Conserved strings in five Pauli strings on four qubits

Each site has a spin ½ with Pauli matrices X, Y, Z, and a string is a product of these. Find the lowest eigenvalue E₀, and the next, of
  (a) H = 2Z₁X₂ − 3X₁Z₂ + 3X₂X₃ + X₂Z₃ + 2Z₁X₂X₄
  (b) H = Z₁X₂ − 2X₁Z₂ − 2X₂X₃ + X₂Z₃ + 2Z₁X₂X₄
  (c) H = Z₁X₂ − X₁Z₂ + X₂X₃ + X₂Z₃ − Z₁X₂X₄
  (d) H = Z₁X₂ + 3X₁Z₂ − 2X₂X₃ − 4X₂Z₃ + 2Z₁X₂X₄

Lower bounds are rounded down.

(a) A sum Σ aP of mutually anticommuting strings squares to Σ a², so it is at least −√(Σ a²). Splitting the terms into such groups,
  −3X₁Z₂ + 3X₂X₃ + X₂Z₃ ≥ −√(9 + 9 + 1) = −√19
  2Z₁X₂ + 2Z₁X₂X₄ ≥ −4 (term by term)
and E₀ ≥ −4 − √19 ≥ −8.3589.

The independent strings q₁ = Z₁X₂ and q₂ = Z₁X₂X₄ commute with each other and with every term, so each can be set to ±1. Since Z₁X₂ = q₁, Z₁X₂X₄ = q₂,
  H = 2q₁ + 2q₂ − 3X₁Z₂ + 3X₂X₃ + X₂Z₃.
Here X₁Z₂, X₂X₃ and X₂Z₃ anticommute. In a sector their sum is traceless, and gives a square root with either sign.

Each row is a sector. Its lowest level is the constant, if any, minus the length of each vector of coefficients.
q₁ q₂ | constant | coefficients of X₁Z₂, X₂X₃, X₂Z₃ | lowest level
+ + | 4 | (−3, 3, 1) | 4 − √19 ≈ −0.359
+ − | 0 | (−3, 3, 1) | −√19 ≈ −4.359
− + | 0 | (−3, 3, 1) | −√19 ≈ −4.359
− − | −4 | (−3, 3, 1) | −4 − √19 ≈ −8.359

Each choice of the q's and of the roots' signs holds two states. So E₀ = −4 − √19 ≈ −8.3589, with two states. The next level is −√19, and the gap is 4. The first bound was already exact.

(b) Grouping the terms,
  −2X₁Z₂ − 2X₂X₃ + X₂Z₃ ≥ −√(4 + 4 + 1) = −3
  Z₁X₂ + 2Z₁X₂X₄ ≥ −3 (term by term)
and E₀ ≥ −6.

As before,
  H = q₁ + 2q₂ − 2X₁Z₂ − 2X₂X₃ + X₂Z₃.

q₁ q₂ | constant | coefficients of X₁Z₂, X₂X₃, X₂Z₃ | lowest level
+ + | 3 | (−2, −2, 1) | 0
+ − | −1 | (−2, −2, 1) | −4
− + | 1 | (−2, −2, 1) | −2
− − | −3 | (−2, −2, 1) | −6

Each choice of the q's and of the roots' signs holds two states. So E₀ = −6, with two states. The next level is −4, and the gap is 2. The first bound was already exact.

(c) Grouping the terms,
  −X₁Z₂ + X₂X₃ + X₂Z₃ ≥ −√(1 + 1 + 1) = −√3
  Z₁X₂ − Z₁X₂X₄ ≥ −2 (term by term)
and E₀ ≥ −2 − √3 ≥ −3.7321.

As before,
  H = q₁ − q₂ − X₁Z₂ + X₂X₃ + X₂Z₃.

q₁ q₂ | constant | coefficients of X₁Z₂, X₂X₃, X₂Z₃ | lowest level
+ + | 0 | (−1, 1, 1) | −√3 ≈ −1.732
+ − | 2 | (−1, 1, 1) | 2 − √3 ≈ 0.268
− + | −2 | (−1, 1, 1) | −2 − √3 ≈ −3.732
− − | 0 | (−1, 1, 1) | −√3 ≈ −1.732

Each choice of the q's and of the roots' signs holds two states. So E₀ = −2 − √3 ≈ −3.7321, with two states. The next level is −√3, and the gap is 2. The first bound was already exact.

(d) Grouping the terms,
  3X₁Z₂ − 2X₂X₃ − 4X₂Z₃ ≥ −√(9 + 4 + 16) = −√29
  Z₁X₂ + 2Z₁X₂X₄ ≥ −3 (term by term)
and E₀ ≥ −3 − √29 ≥ −8.3852.

As before,
  H = q₁ + 2q₂ + 3X₁Z₂ − 2X₂X₃ − 4X₂Z₃.

q₁ q₂ | constant | coefficients of X₁Z₂, X₂X₃, X₂Z₃ | lowest level
+ + | 3 | (3, −2, −4) | 3 − √29 ≈ −2.385
+ − | −1 | (3, −2, −4) | −1 − √29 ≈ −6.385
− + | 1 | (3, −2, −4) | 1 − √29 ≈ −4.385
− − | −3 | (3, −2, −4) | −3 − √29 ≈ −8.385

Each choice of the q's and of the roots' signs holds two states. So E₀ = −3 − √29 ≈ −8.3852, with two states. The next level is −1 − √29, and the gap is 2. The first bound was already exact.